Magnetization steps of spins 3/2 on a ring of 11 with second-neighbour bonds

All 11 sites have spin s = 3/2. H = Σ J Sᵢ·Sⱼ over 22 bonds:
J = 1 on the path 1–2–…–11, 1–3, 1–10, 1–11, 2–4, 2–11, 3–5, 4–6, 5–7, 6–8, 7–9, 8–10, 9–11
Bound the lowest energy E(S) of each total spin. With M the total Sᶻ, which M are provably the ground state's in H − hM?

Bounds on E(S) are rounded outwards (lower ones down, upper ones up), and the largest ε is rounded up. Gaps, steps and percentages come from the printed numbers.

The polarized state has E(33/2) = 22×2.25 = 49.5. A magnon Σ uᵢS⁻ᵢ lowers this by ε if εuᵢ = Σⱼ J sⱼ(uᵢ − uⱼ). Here Σⱼ J sⱼ is 6 on every site, which leads to ε(ε⁵ − 33ε⁴ + (1683/4)ε³ − (20493/8)ε² + (116721/16)ε − 237897/32)² = 0. The largest ε is just under 9.3055 (2-fold). With each spin split into 2s spins 1/2, magnons are bosons whose hard cores and SᶻSᶻ repulsion (J > 0) only raise the energy, so E(33/2 − k) ≥ 49.5 − 9.3055k, and ε is the saturation field.

For S = 11/2, split H − 3.25M into solvable pieces and their symmetry images, whose minima add up to a lower bound. S(A) sums the spins on the sites A, and a ⊗ b → c gives the sizes of two spins and of their sum. M′ is a piece's own M:
  0.5 S₁·S₃ − 0.5M′ is least at 3/2 ⊗ 3/2 → 0: 0.5×(−3.75) − 0.5×0 = −1.875; likewise S₁·S₁₀, S₂·S₄, S₂·S₁₁, S₃·S₅, S₄·S₆, S₅·S₇, S₆·S₈, S₇·S₉, S₈·S₁₀ and S₉·S₁₁
  0.25 S(1,2,3)² − 0.75M′ is least at spin 1/2: 0.25×0.75 − 0.75×(1/2) = −0.1875 [11 images]
Bonds in several pieces get their full J: 2×0.5 = 1 on 1–2, 1–3 (and bonds equivalent by symmetry). The pieces' fields total 3×0.75 + 2×0.5 = 3.25 on every site. Subtract the squares' s(s+1) terms, 30.9375. The sum is −11×1.875 − 11×0.1875 − 30.9375 = −53.625, so at M = S, E(S) ≥ −53.625 + 3.25S.

A moment bound minimizes ⟨H⟩ requiring only ⟨O†O⟩ ≥ 0 for spin polynomials O of a given degree (at degree 3, scalars and vectors on connected sites), and that S² acts as S(S+1) in the moments used. From degree 2 it also uses two facts about a sector's lowest state: ⟨[H, Sᵢ·Sⱼ×Sₖ]⟩ = 0, and ⟨[O, [H, O]]⟩ ≥ 0 for O = Σ c Sᵢ·Sⱼ. At S = 11/2 the sizes are 5 (<0.1 s), 95 (0.1 s) and 650 (0.9 s) moments. Certified bounds on E(S), with the pieces retuned for each S:
S | multiplets | magnons ≥ | pieces ≥ | degree 1 ≥ | degree 2 ≥ | degree 3 ≥ | trial ≤
31/2 | 10 | 40.194 | 39.750 | 26.667 | 39.862 | 40.188 | 40.195
29/2 | 55 | 30.889 | 30.000 | 17.925 | 30.801 | 31.212 | 31.369
27/2 | 220 | 21.583 | 20.250 | 9.748 | 22.320 | 22.786 | 23.051
25/2 | 704 | 12.278 | 11.000 | 2.134 | 14.414 | 14.928 | 15.272
23/2 | 1892 | 2.972 | 2.750 | −4.915 | 7.085 | 7.624 | 8.037
21/2 | 4400 | −6.333 | −5.000 | −11.401 | 0.333 | 0.879 | 1.351
19/2 | 9020 | −15.639 | −12.250 | −17.322 | −5.841 | −5.303 | −4.781
17/2 | 16,500 | −24.944 | −18.500 | −22.680 | −11.435 | −10.915 | −10.353
15/2 | 27,148 | −34.250 | −24.250 | −27.474 | −16.450 | −15.951 | −15.359
13/2 | 40,348 | −43.555 | −30.000 | −31.703 | −20.889 | −20.408 | −19.796
11/2 | 54,220 | −52.861 | −35.750 | −35.369 | −24.751 | −24.277 | −23.661
9/2 | 65,680 | −62.166 | −39.000 | −38.471 | −28.030 | −27.552 | −26.947
7/2 | 71,060 | −71.472 | −41.625 | −41.009 | −30.714 | −30.229 | −29.660
5/2 | 67,232 | −80.777 | −43.875 | −42.983 | −32.790 | −32.301 | −31.800
3/2 | 52,844 | −90.083 | −45.375 | −44.393 | −34.257 | −33.763 | −33.366
1/2 | 29,150 | −99.388 | −45.375 | −45.239 | −35.114 | −34.607 | −34.354

Relative to the spectrum's width, about 49.5 + 34.354 = 83.854, the worst gaps to the trial energies are 78% for magnons (at S = 1/2), 14% for pieces (at S = 11/2), 16% for degree 1 (at S = 31/2), 1.3% for degree 2 (at S = 13/2) and 0.73% for degree 3 (at S = 11/2).

M = S is lowest wherever its trial energy − hS is below the lower bound − hS′ of every other spin S′. That proves these steps below saturation:
  M = 1/2 between h = 0 and −33.763 + 34.354 = 0.591
  M = 27/2 between h = 23.051 − 14.928 = 8.123 and 31.212 − 23.051 = 8.161
  M = 29/2 between h = 31.369 − 22.786 = 8.583 and 40.194 − 31.369 = 8.825
  M = 31/2 between h = 40.195 − 31.212 = 8.983 and 49.5 − 40.195 = 9.305
The widest of these, at 1/33 of the full M, spans 6.4% of the saturation field. The table leaves M = 3/2, 5/2, 7/2, 9/2, 11/2, 13/2, 15/2, 17/2, 19/2, 21/2, 23/2 and 25/2 undecided.